A strict-correlation bound on the ground state of four electrons hopping on 12 sites of a honeycomb lattice

A finite lattice model has four spin-polarized electrons, at most one per site. Along two unit vectors at 60°, the sites are A (4,0), B (3,1), C (1,2), D (3,2), E (1,3), F (2,3), G (0,4), H (2,4), J (3,4), K (0,5), L (1,5), M (1,6):

      A
     B
  C   D
   E F
  G   H J
   K L
      M

The Coulomb pair energy 100/r is rounded to w = 100, 58, 50, 38, 33, 29, 28, 25, 23, 22, 19 at squared distances r² = 1, 3, 4, 7, 9, 12, 13, 16, 19, 21, 27. A trap 10r² around F gives the rounded site energies v = A 70, B 30, C 30, D 10, E 10, F 0, G 30, H 10, J 30, K 40, L 30, M 70. With n_i counting the particles on site i, the Hamiltonian is Ĥ = T + Σ v_i n_i + W, where W is the total repulsion and T hops with amplitude −t = −5 along the bonds AB, BD, CE, DF, EF, EG, FH, GK, HJ, HL, KL, LM. E₀ is its lowest eigenvalue.

Bounds are rounded outwards (lower ones down, upper ones up). Gaps come from the printed numbers.

The pair energies are
    B  C   D   E   F   G   H   J   K   L   M
A 100 38  58  33  38  25  29  28  22  23  19
B     58 100  50  58  33  38  33  28  29  23
C         50 100  58  58  38  29  38  33  25
D             58 100  38  58  50  33  38  29
E                100 100  58  38  58  50  33
F                     58 100  58  50  58  38
G                         50  33 100  58  38
H                            100  58 100  58
J                                 38  58  50
K                                    100  58
L                                        100

Upper bounds. Without hopping, the best configuration (list of occupied sites) is CDJK, with repulsion 50 + 29 + 38 + 50 + 33 + 38 = 238 and site energy 110, so E₀ ≤ 348. A trial vector from diagonalizing 495 states gives E₀ ≤ 336.44, with ⟨n⟩ = A 0.04, B 0.44, C 0.76, D 0.51, E 0.22, F 0.02, G 0.08, H 0.06, J 0.94, K 0.73, L 0.18, M 0.01 (rounding makes them total 3.99). Gaps are relative to the 11.56 that hopping gains.

Lower bounds. For any potential u, Ĥ = (T + Σ (v_i + u_i) n_i) + (W − Σ u_i n_i). The first part describes free fermions, and is at least the sum of its lowest filled levels, which are rounded down here. The second is classical, and is at least its minimum over the 495 configurations.
1. Take u = 0. The filled levels sum to −5.32 + 7.74 + 8.36 + 13.17 = 23.95. The classical minimum is 189, at ACJM. So E₀ ≥ 212.95 (gap 1068%).
2. Take u = −v, which leaves bare hopping. The filled levels sum to −11.72 − 8.25 − 7.37 − 5.73 = −33.07. The classical minimum is 238 + 110 = 348, at CDJK. So E₀ ≥ 314.93 (gap 186%).
3. Take the mean field of the trial occupations, Σ_{j≠i} w_ij ⟨n_j⟩, rounded and shifted: u = (41, 53, 24, 64, 110, 137, 100, 130, 0, 18, 89, 47). The filled levels sum to 29.77 + 53.61 + 57.24 + 71.34 = 211.96. The classical minimum is 216 − 325 = −109, at AFGM. So E₀ ≥ 102.96 (gap 2020%).
4. Maximize over u, which is Kohn–Sham theory with the strictly correlated functional, and round: u = (0, 33, 35, 52, 61, 74, 41, 68, 31, 26, 39, 4). The filled levels sum to 55.70 + 58.45 + 59.97 + 61.49 = 235.61. The classical minimum is 238 − 144 = 94, at ACGH (tied with 9 others). So E₀ ≥ 329.61 (gap 59%).

Before u is rounded, mixtures of the free ground states and of the classical minima share one density, A 0.07, B 0.45, C 0.51, D 0.48, E 0.34, F 0.11, G 0.16, H 0.11, J 0.89, K 0.50, L 0.34, M 0.04 (uncertified). The determinant of the filled levels is itself a trial state, with energy at most 345.7. The gap of 6.83 has two sources: the trial vector lies 2.82 above step 4's sum of levels and 4.01 above its classical minimum. Eight of the vector's likeliest configurations are
configuration | repulsion W | Σu | W − Σu above its minimum | probability
CDJK | 50 + 29 + 38 + 50 + 33 + 38 = 238 | 144 | 0 | 0.323
BCJK | 58 + 33 + 28 + 29 + 38 + 38 = 224 | 125 | 5 | 0.182
BEJK | 50 + 33 + 28 + 38 + 58 + 38 = 245 | 151 | 0 | 0.097
CDJL | 50 + 29 + 33 + 50 + 38 + 58 = 258 | 157 | 7 | 0.058
BCJL | 58 + 33 + 29 + 29 + 33 + 58 = 240 | 138 | 8 | 0.049
BEJL | 50 + 33 + 29 + 38 + 50 + 58 = 258 | 164 | 0 | 0.043
CDGJ | 50 + 58 + 29 + 38 + 50 + 33 = 258 | 159 | 5 | 0.040
DEJK | 58 + 50 + 33 + 38 + 58 + 38 = 275 | 170 | 11 | 0.038

Changing the hopping, with u optimized anew and each gap relative to that hopping's gain:
t | E₀ ≥, with u = 0 | E₀ ≥, best u | E₀ ≤ | gap
2 | 218.0 | 343.72 | 345.93 | 107%
5 | 212.9 | 329.61 | 336.44 | 59%
20 | 142.0 | 238.13 | 257.36 | 21%
50 | −46.9 | 43.81 | 68.62 | 8.9%
200 | −1031.5 | −945.27 | −917.54 | 2.2%